43 electrons in a three-dimensional parabolic dot

N = 43 electrons have H = Σ½(pᵢ² + rᵢ²) + ΣV(rᵢⱼ) on ℝ³, in oscillator units, with V = 4/r for each of 903 pair distances r. This is Hooke's atom with ω = 1/16 in atomic units. E is the ground-state energy.

Bounds are rounded outwards (lower ones down, upper ones up), and the constants in the tangent bound in the safe direction. Gaps come from the printed numbers.

Filling shells gives 2 × 1.5 + 6 × 2.5 + 12 × 3.5 + 20 × 4.5 + 3 × 5.5 = 166.5 for V = 0, of which 165 is internal. Keeping fractions x of the internal kinetic energy and y of the trap leaves 165√(xy).

Tangent: convexity in r² gives 1/r ≥ 3/(2 × 5.7) − r²/(2 × 5.7³). Over 903 pairs that uses 43 × 4/5.7³ ≤ 0.92877 of the trap, so E ≥ 1.5 + 165√0.07123 + 5418/5.7, at least 996.06.

Pairs: give them 0.7 of the kinetic energy and 0.98 of the trap, as 1.4p²/43 + 0.98r²/86 + 4/r each. Its levels are certified to be at least 1.1052 if even and 1.1073 if odd, and the Young diagram [2²¹,1] allows the most even pairs, (903 − 420)/2 = 241.5. So E ≥ 1.5 + 165√(0.3 × 0.02) + 241.5 × 1.1052 + 661.5 × 1.1073 ≥ 1013.66. Giving them everything, as Hall and Post do, yields 1014.36, which is better.

Onsager: centre a countercharge 43 on the centre of mass, ρ = 0, filling a ball of radius 5.65. Its potential is at least 64.5(1 − ρ²/95.7675)/5.65, and its self-energy is 1109.4/5.65. Spreading each electron in a ball of radius 5.65/∛43 costs at most 0.9∛43/5.65. As field energy is positive, ΣV + 0.95364 × ½Σρᵢ² ≥ 4 × (294.531 − 23.997) up to rounding, so E ≥ 1.5 + 165√0.04636 + 1082.136, at least 1119.16.

From above, average the C(30, 3) determinants of least quanta at internal frequency Ω. By relative quanta q, with 1/r in units of √(Ω/2π):
q | pairs | ⟨1/r⟩ | product
0 | 219787/3712 | 2 | 118.420
1 | 65997/232 | 4/3 | 379.293
2 | 12171/116 | 7/6 | 122.409
3 | 249015/928 | 1 | 268.335
4 | 117045/1856 | 11/12 | 57.808
5 | 47817/464 | 5/6 | 85.878
6 | 3143/232 | 25/32 | 10.584
7 | 5859/928 | 35/48 | 4.604
8 | 315/3712 | 133/192 | 0.059
The sum is 1047.390, so the energy is 1.5 + 82.5(Ω + 1/Ω) + 1671.393√Ω, and Ω = 0.21 gives E ≤ 1177.62.

Relative to the shift 1177.62 − 166.5, the gaps are 18% for the tangent, 16% for pairs and 5.8% for Onsager, so 1119.16 ≤ E ≤ 1177.62.

For other N:
N | free | tangent point | tangent bound | radius | Onsager | Ω | upper
21 | 64.5 | 4.55 | 299.15 | 4.5 | 325.56 | 0.26 | 350.79
42 | 161 | 5.65 | 957.59 | 5.6 | 1074.86 | 0.21 | 1131.55
44 | 172 | 5.7 | 1035.27 | 5.7 | 1164.11 | 0.21 | 1224.39
86 | 419 | 7.1 | 3172.54 | 7.1 | 3641.41 | 0.16 | 3775.03